Ten impenetrable particles of unequal masses

Point particles of masses 1, 3, 4, 2, 1, 4, 2, 2, 2 and 4 keep that order in a hard box of length 1. H = −Σ(1/mᵢ)∂ᵢ², and ψ vanishes at every contact, so this is a billiard in a 10-simplex. Bound its ground energy E, in units of π².

Bounds are rounded outwards (lower ones down, upper ones up). Percentages come from the printed bounds.

Equal masses m are free fermions with E = 385/m, and adding mass lowers E, so 385/4 ≤ E ≤ 385.

Let s₀, …, s₁₀ be the gaps. Their product φ is positive, and its local energy Hφ/φ, whose minimum is a lower bound (Barta), is 2/(s₀s₁) + 2/(3s₁s₂) + 1/(2s₂s₃) + 1/(s₃s₄) + 2/(s₄s₅) + 1/(2s₅s₆) + 1/(s₆s₇) + 1/(s₇s₈) + 1/(s₈s₉) + 1/(2s₉s₁₀). Apply AM–GM with the weights (8, 3, 3, 4, 7, 3, 5, 4, 5, 4)/46. The resulting monomial is least at s = (8, 11, 6, 7, 11, 10, 8, 9, 9, 9, 4)/92, so π²E ≥ 8×46³/(4⁴·6⁶·7¹⁴·8³²·9³⁰·10²⁰·11²²·12⁶·16⁴)^(1/46), or E ≥ 114.0.

Dropping the kinetic energy of every (k + 1)-th particle turns it into a wall that may stand anywhere. A block between walls costs e/length², and by Hölder the blocks together cost at least (Σ∛e)³. Unequal blocks are triangles and tetrahedra, certified by finite elements. Their e and all cube roots are rounded down.

k | frozen particles | blocks' masses and e | cost
1 | 1, 3, 5, 7, 9 | (3) 1/3; (2) 1/2; (4) 1/4; (2) 1/2; (4) 1/4 | (0.693 + 0.793 + 0.629 + 0.793 + 0.629)³ ≥ 44.24
1 | 2, 4, 6, 8, 10 | (1) 1; (4) 1/4; (1) 1; (2) 1/2; (2) 1/2 | (1 + 0.629 + 1 + 0.793 + 0.793)³ ≥ 74.88
2 | 1, 4, 7, 10 | (3, 4) 1.450; (1, 4) 2.812; (2, 2) 5/2 | (1.131 + 1.411 + 1.357)³ ≥ 59.27
2 | 2, 5, 8 | (1) 1; (4, 2) 1.821; (4, 2) 1.821; (2, 4) 1.821 | (1 + 1.221 + 1.221 + 1.221)³ ≥ 101.3
2 | 3, 6, 9 | (1, 3) 3.111; (2, 1) 3.643; (2, 2) 5/2; (4) 1/4 | (1.459 + 1.538 + 1.357 + 0.629)³ ≥ 123.7
3 | 1, 5, 9 | (3, 4, 2) 5.043; (4, 2, 2) 5.629; (4) 1/4 | (1.714 + 1.778 + 0.629)³ ≥ 69.98
3 | 2, 6, 10 | (1) 1; (4, 2, 1) 7.518; (2, 2, 2) 7 | (1 + 1.958 + 1.912)³ ≥ 115.5
3 | 3, 7 | (1, 3) 3.111; (2, 1, 4) 7.369; (2, 2, 4) 5.629 | (1.459 + 1.945 + 1.778)³ ≥ 139.1
3 | 4, 8 | (1, 3, 4) 6.752; (1, 4, 2) 7.895; (2, 4) 1.821 | (1.890 + 1.991 + 1.221)³ ≥ 132.8

Each particle moves in k of its k + 1 rows, so E ≥ 44.24 + 74.88 ≥ 119.1, E ≥ (59.27 + 101.3 + 123.7)/2 ≥ 142.1 and E ≥ (69.98 + 115.5 + 139.1 + 132.8)/3 ≥ 152.4. From above, try Πsᵃ, with a power a for each gap.

gap | adjacent Σ1/m | a | Σ(1/m)/(2a − 1) | mean s
s₀ | 1 | 3/2 | 1/2 | 4/44 = 0.091
s₁ | 1 + 1/3 = 4/3 | 7/4 | 8/15 | 4.5/44 = 0.102
s₂ | 1/3 + 1/4 = 7/12 | 5/4 | 7/18 | 3.5/44 = 0.080
s₃ | 1/4 + 1/2 = 3/4 | 3/2 | 3/8 | 4/44 = 0.091
s₄ | 1/2 + 1 = 3/2 | 7/4 | 3/5 | 4.5/44 = 0.102
s₅ | 1 + 1/4 = 5/4 | 7/4 | 1/2 | 4.5/44 = 0.102
s₆ | 1/4 + 1/2 = 3/4 | 3/2 | 3/8 | 4/44 = 0.091
s₇ | 1/2 + 1/2 = 1 | 3/2 | 1/2 | 4/44 = 0.091
s₈ | 1/2 + 1/2 = 1 | 3/2 | 1/2 | 4/44 = 0.091
s₉ | 1/2 + 1/4 = 3/4 | 3/2 | 3/8 | 4/44 = 0.091
s₁₀ | 1/4 | 1 | 1/4 | 3/44 = 0.068

With Σ(2a + 1) = 44 and the fourth column's sum, Dirichlet's integral gives π²E ≤ 43×42×(1763/360)/4. A polynomial factor improves on it:

degree | terms | E ≤ | excess over 152.4 | time
0 | 1 | 224.1 | 47% | 8 ms
1 | 11 | 222.2 | 46% | 10 ms
2 | 66 | 204.9 | 34% | 20 ms
3 | 286 | 200.6 | 32% | 0.2 s

So 152.4 ≤ E ≤ 200.6, where the lower bound is that of k = 3. The last trial state has the mean gaps (0.093, 0.104, 0.080, 0.087, 0.108, 0.103, 0.087, 0.095, 0.095, 0.087, 0.061).